Temple and Schur bounds for Fe₄ as a square with coupled diagonals

All 4 sites are Fe³⁺ (s = 5/2). H = Σ J Sᵢ·Sⱼ over 6 bonds (model values, cm⁻¹):
J = 22 on 1–2
J = 20 on 1–4, 2–3, 3–4
J = 10 on 1–3, 2–4
Bound E(S), the lowest energy of total spin S, and find the ground state's spin.

Bounds are rounded outwards (lower ones down, upper ones up), and the squared elements w and the terms of Schur's sum are rounded up. Errors and differences come from the printed numbers.

With S(…) summing spins, H is H₀ = 10 S₁·S₃ + 10 S₂·S₄ + 20 S(1,3)·S(2,4) plus V = 2 S₁·S₂. If S(1,3) and S(2,4) have spins a and b, H₀ has Kambe's levels ε = −5 a(a+1) − 5 b(b+1) + 10 S(S+1) − 175. Also 2 S₁·S₂ ≥ −2×(5/2)×(5/2 + 1) = −17.5.

By Weyl, a sector's nth level is at least its nth ε − 17.5; ρ is this bound for n = 2. Its first Kambe state has ⟨H⟩ = η ≥ E, where each bond of V adds J × projection factors × the dot product of the groups it joins. V's squared elements w to other states follow from 6j symbols, and only nonzero ones are listed. Temple gives E ≥ η − Σw/(ρ − η) if η < ρ. The Schur complement gives E ≥ L if L < ρ and Σ w/(ε − 17.5 − L) ≤ η − L.

S = 0, 6 multiplets: (a, b) = (5, 5) at ε = −475, (4, 4) at −375, (3, 3) at −295, (2, 2) at −235, …
  η = −475 + 2×(1/2)×(1/2)×(−30) = −490, and ρ = −392.5.
  To (4, 4) at −375: w = 2²×275/144 < 7.6389
  Temple: E ≥ −490 − 7.6389/97.5 ≥ −490.0784.
  Schur: L = −490.0783 works, as 7.6389/97.5783 ≤ 0.078285 ≤ 0.0783.

S = 1, 15 multiplets: (a, b) = (5, 5) at ε = −455, (4, 5) at −405, (5, 4) at −405, (4, 4) at −355, …
  η = −455 + 2×(1/2)×(1/2)×(−29) = −469.5, and ρ = −422.5.
  To (4, 5) at −405: w = 2²×3/8 = 1.5
  To (5, 4) at −405: w = 2²×3/8 = 1.5
  To (4, 4) at −355: w = 2²×11/6 < 7.334
  Temple: E ≥ −469.5 − 10.334/47 ≥ −469.7199.
  Schur: L = −469.6392 works, as 1.5/47.1392 + 1.5/47.1392 + 7.334/97.1392 ≤ 0.03183 + 0.03183 + 0.0755 = 0.13916 ≤ 0.1392.

Diagonalization certifies −490.072795 ≤ E(0) ≤ −490.072794. Errors from that upper end, relative to η − E ≈ −490 + 490.072794 = 0.072794, with Schur and Ritz keeping the lowest Kambe states exactly:
  Weyl: ≥ −492.5 (3334%)
  Temple: ≥ −490.0784 (7.7%)
  1 state: ≥ −490.0783 (7.6%), ≤ −490 (100%)
  2 states: ≥ −490.072801 (<0.01%), ≤ −490.072700 (0.13%)
With the true second level, about −385.23, in place of ρ, Temple's formula would give −490 − 7.6389/104.77 ≈ −490.07291, an error of 0.16%.

For other spins Weyl gives E(2) ≥ −432.5 from (5, 5), E(3) ≥ −372.5 from (5, 5), E(4) ≥ −292.5 from (5, 5), and no less for the rest. So S = 0 is lowest, by between −469.6392 + 490.072794 = 20.433594 and −469.5 + 490.072795 = 20.572795 cm⁻¹.